Lowest energy at 2 flux quanta per cell in a square lattice with plane group p4mm

A spinless charge in the infinite plane has H = (−i∇ − A)² + V, with

V = 0.1 C₁ + 0.2 C₂ + 0.1 C₃
C₁ = cos x + cos y
C₂ = cos x cos y
C₃ = cos 2x cos y + cos x cos 2y

Lengths are in units of a/2π and energies of (2πħ/a)²/2m, for a square of side a. Reciprocal vectors G = (h, j) have integer entries, and |G|² = h² + j². The field B = curl A is uniform, and B times the cell's area is 2π × 2. Bound the bottom E₀ of the spectrum.

Bounds are rounded outwards (lower ones down, upper ones up) unless marked ≈, and the factors exp(−X/2) and √(1 − exp(−X)) below are rounded up. Percentages come from the printed numbers.

The cell's area is 4π², so B ≈ 0.3183099, and without V the Landau levels are (2n + 1)B. Term by term V ≥ −(0.1×2 + 0.2×1 + 0.1×2) = −0.6, and subdividing the cell proves V ≥ v = −0.201. Hence E₀ ≥ B + v ≥ 0.1173. By the diamagnetic inequality, E₀ is also at least its value with no field, which plane waves put above −0.0136. To mix the two, let K = (−i∇ − A)² ≥ B and write H = 0.9K + (0.1K + V). The bracket is at least the bottom of −0.1∇² + V, which plane waves put above −0.0584. So E₀ ≥ 0.9B − 0.0584 ≥ 0.2280, better than either.

Let P project on the lowest Landau level. It turns a wave exp(iG·r) into exp(−X/2) times a unitary, with X = |G|²/2B. These are the waves of V and V²:

wave | G² | sum of coefficients' sizes ≤ | X | exp(−X/2) ≤
C₁ | 1 | 2 | 1.5708 | 0.456
C₂ | 2 | 1 | 3.1416 | 0.208
C₃ | 5 | 2 | 7.8540 | 0.020
C₄ = cos 2x + cos 2y | 4 | 2 | 6.28 | 0.044
C₅ = cos 2x cos 2y | 8 | 1 | 12.6 | 0.002
C₆ = cos 3x + cos 3y | 9 | 2 | 14.1 | 0.001
C₇ = cos 3x cos y + cos x cos 3y | 10 | 2 | 15.7 | 0.001
C₈ = cos 3x cos 2y + cos 2x cos 3y | 13 | 2 | 20.4 | 0.001
C₉ = cos 4x + cos 4y | 16 | 2 | 25.1 | 0.001
C₁₀ = cos 3x cos 3y | 18 | 1 | 28.3 | 0.001
C₁₁ = cos 4x cos 2y + cos 2x cos 4y | 20 | 2 | 31.4 | 0.001

So ‖PVP‖ ≤ 0.2×0.456 + 0.2×0.208 + 0.2×0.02 = 0.1368. Each wave leaks out of the level with amplitude √(1 − exp(−X)), so the squared coupling to higher levels is at most (0.2×0.891 + 0.2×0.979 + 0.2×1)² ≤ 0.3295. It's also at most ‖PV²P‖, and
V² = 0.025 + 0.03 C₁ + 0.045 C₂ + 0.03 C₃ + 0.0275 C₄ + 0.03 C₅ + 0.01 C₆ + 0.015 C₇ + 0.01 C₈ + 0.0025 C₉ + 0.005 C₁₀ + 0.0025 C₁₁
makes that at most 0.025 + 0.06×0.456 + 0.045×0.208 + 0.06×0.02 + 0.055×0.044 + 0.03×0.002 + 0.02×0.001 + 0.03×0.001 + 0.02×0.001 + 0.005×0.001 + 0.005×0.001 + 0.005×0.001 ≤ 0.0655. The two blocks of H are at least B − 0.1368 ≥ 0.18150 and 3B + v ≥ 0.75392. The 2×2 matrix with that diagonal and squared coupling 0.0655 gives E₀ ≥ 0.0837, which is no improvement. From above, the level's Gaussian state damps each wave by exp(−X). Centred at (1, 1)π, where C₁ ≈ −2.0000, C₂ ≈ 1.0000 and C₃ ≈ −2.0000, it gives E₀ ≤ 0.2853.

The unitaries for (1, 0) and (0, 1) commute up to exp(±2πi × 1/2), so they reduce to 2×2 clock and shift matrices, times phases exp(iθ₁) and exp(iθ₂). Now let P keep N levels. At each θ, Ritz's method gives an upper bound. Any E < (2N + 1)B + v is a lower one if no eigenvalue falls below it on subtracting [PV²P − (PVP)²]/[(2N + 1)B + v − E] (Schur). The best state's energy is stationary in θ, so a grid of half-spacing δ misses it by at most ½Σ|V(G)|(|h| + |j|)²δ² ≈ 1.40δ², an allowance that the lower bounds include.

N | (2N + 1)B + v | E₀ ≥ | E₀ ≤ | width/(B − E₀) | allowance for θ | time
1 | 0.75 | 0.2464 | 0.2567 | 16% | 0.00013 | 1.4 s
2 | 1.39 | 0.2519 | 0.2567 | 7.6% | 0.00013 | 0.9 s
4 | 2.66 | 0.2544 | 0.2566 | 3.5% | 1.5×10⁻⁵ | 1.0 s
8 | 5.21 | 0.25514 | 0.25579 | 1.0% | 1.5×10⁻⁵ | 1.5 s
32 | 20.49 | 0.255222 | 0.255238 | 0.025% | 1.5×10⁻⁵ | 6.0 s

So 0.255222 ≤ E₀ ≤ 0.255238, and the lattice lowers the energy by between 0.063071 and 0.063088. The lowest level's upper bound alone finds 98% of the proved 0.063071. At other fields:

flux quanta | B | E₀ | B − E₀
0 | 0 | [−0.0136, −0.0135] | [0.0135, 0.0136]
1 | 0.15915 | [0.1063, 0.1065] | [0.0526, 0.0529]
2 | 0.3183099 | [0.255222, 0.255238] | [0.063071, 0.063088]
4 | 0.63662 | [0.5663, 0.5667] | [0.0699, 0.0704]